Young-diagram inequalities for the SU(4) isosceles triangular tube

For each n ∈ ℤ, the sites aₙ, bₙ and cₙ have four states (colours), P swaps two sites, and

H = Σₙ [−2 [P(aₙ, aₙ₊₁) + P(bₙ, bₙ₊₁) + P(cₙ, cₙ₊₁)] + 2 [P(aₙ, bₙ) + P(bₙ, cₙ)] + P(aₙ, cₙ)].

Bound the ground-state energy per cell, e, in exact rationals.

Bounds and percentage ranges are rounded outwards (lower ends down, upper ends up). The gap and percentages come from the printed bounds.

Averaged over n, let x = ⟨P(aₙ, aₙ₊₁) + P(cₙ, cₙ₊₁)⟩/2, y = ⟨P(bₙ, bₙ₊₁)⟩, z = ⟨P(aₙ, bₙ) + P(bₙ, cₙ)⟩/2 and u = ⟨P(aₙ, cₙ)⟩, so that e = −4x − 2y + 4z + u. A block here is two groups of sites, with one coupling inside each and one between them. The sum P(A) of all swaps in a group equals Σ(column − row) over the boxes of its Young diagram, which has at most four rows and is written by row lengths. The swaps across are P(A; B) = P(A ∪ B) − P(A) − P(B), and α⊗β → γ gives the diagrams of A, B and A ∪ B. A block's lowest level, averaged over its images under the lattice's symmetries, is a linear inequality on the means, and a linear program combines these.

Single bonds give x ≤ 1, y ≤ 1, z ≥ −1 and u ≥ −1, so e ≥ −4 − 2 − 4 − 1 = −11. Such blocks of three, four, five or six gain nothing in x, y, z and u alone.

All two-group blocks of up to six among seven consecutive sites (ordered a₁, b₁, c₁, a₂, …), with 10 unknowns, stay at −11.

From above, take products of antisymmetrized blocks. A swap is −1 inside one, and between blocks its mean is the chance of equal colours. Periods of 1, 2, 3 and 4 cells were searched.
- Single sites, repeated every cell: give colour 1 to a₁, colour 2 to b₁ and colour 3 to c₁. Then x = 1, y = 1, z = 0 and u = 0, so e ≤ −6.
- Pairs: nothing lower was found.
- Up to four sites, repeated every cell: antisymmetrize a₁b₁c₁ in colours {1, 2, 3}. Then x = 1/3, y = 1/3, z = −1 and u = −1, so e ≤ −7.

Numerically, weighted clusters of 8 sites certify e ≥ −8.720 (1 s for the best cluster tried), and a matrix-product state of bond dimension 32 certifies e ≤ −8.363 (5 s). The gap between the rational bounds −11 and −7 is 4.00, about 49% of the best upper bound's depth below the infinite-temperature energy of −0.25. By the numerical bounds, the rational lower bound's own error is 57 to 66% of that gap.

The matrix-product state has x = 0.735, y = 0.704, z = −0.815 and u = −0.754 (uncertified). Its excess over −11 is the sum of each inequality's slack times its multiplier:

inequality | slack | multiplier | product
x ≤ 1 | 0.265 | 4 | 1.060
y ≤ 1 | 0.296 | 2 | 0.592
z ≥ −1 | 0.185 | 4 | 0.740
u ≥ −1 | 0.246 | 1 | 0.246

These products, from the rounded means, add up to 2.638.